Stretching zero-point energy of 1,1-dichloroethylene

Consider the 5 bonds of 1,1-dichloroethylene (SMILES C=C(Cl)Cl), leaving out all other motion: 1 and 2 are C–Cl (1.739 Å, a = 1.75 Å⁻¹); 3 is C–C (1.334 Å, a = 1.86 Å⁻¹); 4 and 5 are C–H (1.091 Å, a = 1.91 Å⁻¹). With Δrᵢ a bond's extension and aᵢ its Morse parameter, let xᵢ = aᵢΔrᵢ ∈ ℝ, pᵢ = −i∂/∂xᵢ and yᵢ = 1 − exp(−xᵢ). Wilson's kinetic matrix and B3LYP/def2-SVP force constants, rounded and without couplings under 0.4%, give symmetric matrices g and f. In cm⁻¹, H = p·gp + y·fy, with

p·gp = 5.78(p₁² + p₂²) + 9.72p₃² + 66.1(p₄² + p₅²) − 3.6p₁p₂ − 5(p₁p₃ + p₂p₃ + p₃p₄ + p₃p₅ + p₄p₅),
y·fy = 30400(y₁² + y₂²) + 71100y₃² + 39500(y₄² + y₅²) + 7500y₁y₂ + 6400(y₁y₃ + y₂y₃).

Bound its lowest eigenvalue E. All claims are about this model, not about experiment.

Bounds, including any figure marked "at least", are rounded outwards (lower ones down, upper ones up); within lower bounds, ε and d·η/2 are rounded up, and the bonds' energies down. The percentages below come from the printed numbers.

Uncoupled, each bond would be a Morse oscillator with energy √(gᵢᵢfᵢᵢ) − gᵢᵢ/4, in all 2·417.735 + 828.889 + 2·1599.318 = 4862.995. Since |2gᵢⱼpᵢpⱼ| ≤ ε(gᵢᵢpᵢ² + gⱼⱼpⱼ²) for ε = |gᵢⱼ|/√(gᵢᵢgⱼⱼ), and likewise for f, paying for the cross terms leaves the shares (0.354, 0.354, 0.134, 0.863, 0.863) of the gᵢᵢ and (0.807, 0.807, 0.862, 1, 1) of the fᵢᵢ. So E ≥ 2·223.53 + 282.21 + 2·1486.82 = 3702.91, and with one quantum in bond 1 the next level is at least 4146.91.

Completing a square with any vector field F(x) gives p·gp ≥ div F − F·g⁻¹F. Take F = N(y − η) for a matrix N with diagonal d, so that div F = Σdᵢ(1 − yᵢ), and put η = f⁻¹d/2. What remains is a quadratic form, and

E ≥ tr N − d·η/2 whenever f − Nᵀg⁻¹N ⪰ 0.

For N = diag(231.7, 231.7, 467.1, 1504.6, 1504.6) that matrix has the pivots 16800, 16300, 29000, 3250, 2.99, and E ≥ 3939.7 − 30.08. The choice N = √(gf) makes the matrix vanish. Its trace is half the sum of the harmonic frequencies 594.1, 898.9, 1658.8, 3181.9, 3292.2, which before their rounding is at least 4812.95. It has d = (387.32, 387.32, 809.19, 1614.56, 1614.56) and η = (0.00518, 0.00518, 0.00522, 0.0204, 0.0204), whose unrounded values give d·η/2 ≤ 37.12.

From above, take the product of exp(−bᵢ(1 − mᵢ)xᵢ + bᵢyᵢ), with b = (72.52, 72.52, 85.53, 24.45, 24.45) and means ⟨y⟩ = m = (0.00564, 0.00564, 0.00534, 0.0205, 0.0205). Its energy is 2413.27 (kinetic) + 2412.68 (variances) + 37.79 (m·fm). Ritz's method multiplies it by polynomials in y. Each distance below is to the best opposite bound, 4775.83 or 4776.08, relative to the anharmonic correction 37.12.

method | bound | distance | time
N diagonal | ≥ 3909.62 | 2330% | 30 ms
N on bonds that meet (17 entries) | ≥ 4772.8 | 8.8% | 30 ms
N full (25 entries) | ≥ 4775.83 | 0.67% | 10 ms
degree 0 (1 function) | ≤ 4863.8 | 237% | 30 ms
degree 2 (21 functions) | ≤ 4785.3 | 26% | 30 ms
degree 4 (126 functions) | ≤ 4777.2 | 3.7% | 30 ms
degree 6 (462 functions) | ≤ 4776.23 | 1.1% | 50 ms
degree 8 (1287 functions) | ≤ 4776.10 | 0.73% | 90 ms
degree 12 (6188 functions) | ≤ 4776.08 | 0.67% | 300 ms

Temple's inequality cannot start, since 4146.91 is 629 below the trial energy. So 4775.83 ≤ E ≤ 4776.08 for 1,1-dichloroethylene, and the uncoupled value is too high by at least 86.

Forcing some entries of N to zero, and maximizing its trace again, shows what the 5 kinds of pair with the largest |NᵢⱼNⱼᵢ| are worth; the loss is the fall in the lower bound. Couplings are relative to the geometric mean of the diagonal, and the correlation of the y's is the Ritz state's.

pairs | bonds | in g | in f | correlation | loss
(1,3) (2,3) | C–Cl, C–C | −0.334 | 0.069 | −0.200 | 300
(1,2) | C–Cl, C–Cl | −0.311 | 0.123 | −0.255 | 110
(3,4) (3,5) | C–C, C–H | −0.099 | 0 | −0.048 | 130
(4,5) | C–H, C–H | −0.038 | 0 | −0.019 | 61
(1,4) (2,5) | C–Cl, C–H | 0 | 0 | −0.003 | 1.8

For other masses, recalculate the full N, and the Ritz value at degree 12 with b and m adapted to the new g. A deuteron on bond 4 makes g₄₄ = 35.61 and 4350.98 ≤ E ≤ 4351.23.

Gaps and ratios use the printed bounds unless stated. Intermediate decimals and uncertified values are each rounded from full precision. The final lower bound is that of the full N, kept to eight decimals.